Ising chain, with J₁, J₂, J₃, K and h

An infinite chain has spins σ = ±1. The energy is the sum over i of w = J₁σᵢ₋₁σᵢ + J₂σᵢ₋₂σᵢ + J₃σᵢ₋₃σᵢ + Kσᵢ₋₂σᵢ₋₁σᵢ − hσᵢ. Bound the least energy per site, E₀, over all sequences, for (J₁, J₂, J₃, K, h) = (1, 2, 1, −1, 3) and (4, −5, −4, 6, 9).

A sequence is a walk v → v′ on 8 states, the last three symbols, and w(x) is the cost of appending x. For any function u, u(v′) − u(v) telescopes, so E₀ ≥ min [w + u(v′) − u(v)] over all steps. Any cycle's mean cost is an upper bound, and the best u reaches the minimum mean cycle.

For (1, 2, 1, −1, 3), no step is cheaper than appending + to −−−, so E₀ ≥ −1 − 2 − 1 − 1 − 3 = −8.

v | w(+) | w(−)
+++ | 0 | 0
++− | 0 | 0
+−+ | −2 | 2
+−− | −6 | 6
−++ | −2 | 2
−+− | −2 | 2
−−+ | −4 | 4
−−− | −8 | 8

Write the state as abd. A linear program finds the best polynomial u of each degree.
Karp's algorithm finds the cycle (+++−−), which gives E₀ ≤ −12/5. Gaps are relative to the full range of the energy per site, from the minimum to the maximum mean cycle, 52/5.
Degree 1, 3 coefficients: u = 2d gives E₀ ≥ −4, a gap of 15%.
Degree 2, 6 coefficients: u = (2a + 5b + 10d + ab − 4ad)/5 gives E₀ ≥ −12/5. Then no excess Δ = w + u(v′) − u(v) + 12/5 is negative:

v | u | Δ(+) | Δ(−)
+++ | 14/5 | 12/5 | 0
++− | 2/5 | 12/5 | 0
+−+ | 2/5 | 16/5 | 8/5
+−− | −2 | 0 | 32/5
−++ | 16/5 | 0 | 8/5
−+− | −12/5 | 16/5 | 24/5
−−+ | 8/5 | 0 | 12/5
−−− | −4 | 0 | 52/5

Δ vanishes along +−− → −−+ → −++ → +++ → ++− → +−−, which repeats (+++−−), so E₀ = (J₁ − 3J₂ − 3J₃ + K − h)/5 = −12/5. No other cycle ties. A cheapest fault, …(+++−−) ++−− (+++−−)…, pays 8/5 on −++ → ++−. Now vary h ≥ 0 alone. As E₀ is concave, certificates at the crossings and limits (not shown) prove the whole table.

a ground state | E₀ | range
(++−−) | −2 | 0 ≤ h ≤ 1
(+++−−) | (−9 − h)/5 | 1 ≤ h ≤ 6
(+) | 3 − h | h ≥ 6

For (4, −5, −4, 6, 9), no step is cheaper than appending + to ++−, so E₀ ≥ −4 − 5 − 4 − 6 − 9 = −28.

v | w(+) | w(−)
+++ | −8 | 8
++− | −28 | 28
+−+ | −10 | 10
+−− | −6 | 6
−++ | 0 | 0
−+− | −20 | 20
−−+ | −2 | 2
−−− | 2 | −2

Karp's algorithm finds the cycle (++−), which gives E₀ ≤ −38/3. Gaps are relative to the full range, 121/6.
Degree 1, 3 coefficients: u = (2a + 15d)/2 gives E₀ ≥ −13, a gap of 1.7%.
Degree 2, 6 coefficients: u = (8a + 17d − 29ab)/6 gives E₀ ≥ −38/3. Then no excess Δ = w + u(v′) − u(v) + 38/3 is negative:

v | u | Δ(+) | Δ(−)
+++ | −2/3 | 14/3 | 15
++− | −19/3 | 0 | 151/3
+−+ | 9 | 0 | 43/3
+−− | 10/3 | 0 | 19/3
−++ | 19/3 | 17/3 | 0
−+− | 2/3 | 1 | 106/3
−−+ | −10/3 | 61/3 | 56/3
−−− | −9 | 61/3 | 32/3

Δ vanishes along ++− → +−+ → −++ → ++−, which repeats (++−), so E₀ = (3J₃ − J₁ − J₂ − 3K − h)/3 = −38/3. No other cycle ties. A cheapest fault, …(++−) +−++− (++−)…, pays 43/3 on +−+ → −+− and 1 on −+− → +−+, or 46/3 in all. Now vary h ≥ 0 alone.

a ground state | E₀ | range
(−) | h − 11 | 0 ≤ h ≤ 1
(++−) | (−29 − h)/3 | 1 ≤ h ≤ 16
(+) | 1 − h | h ≥ 16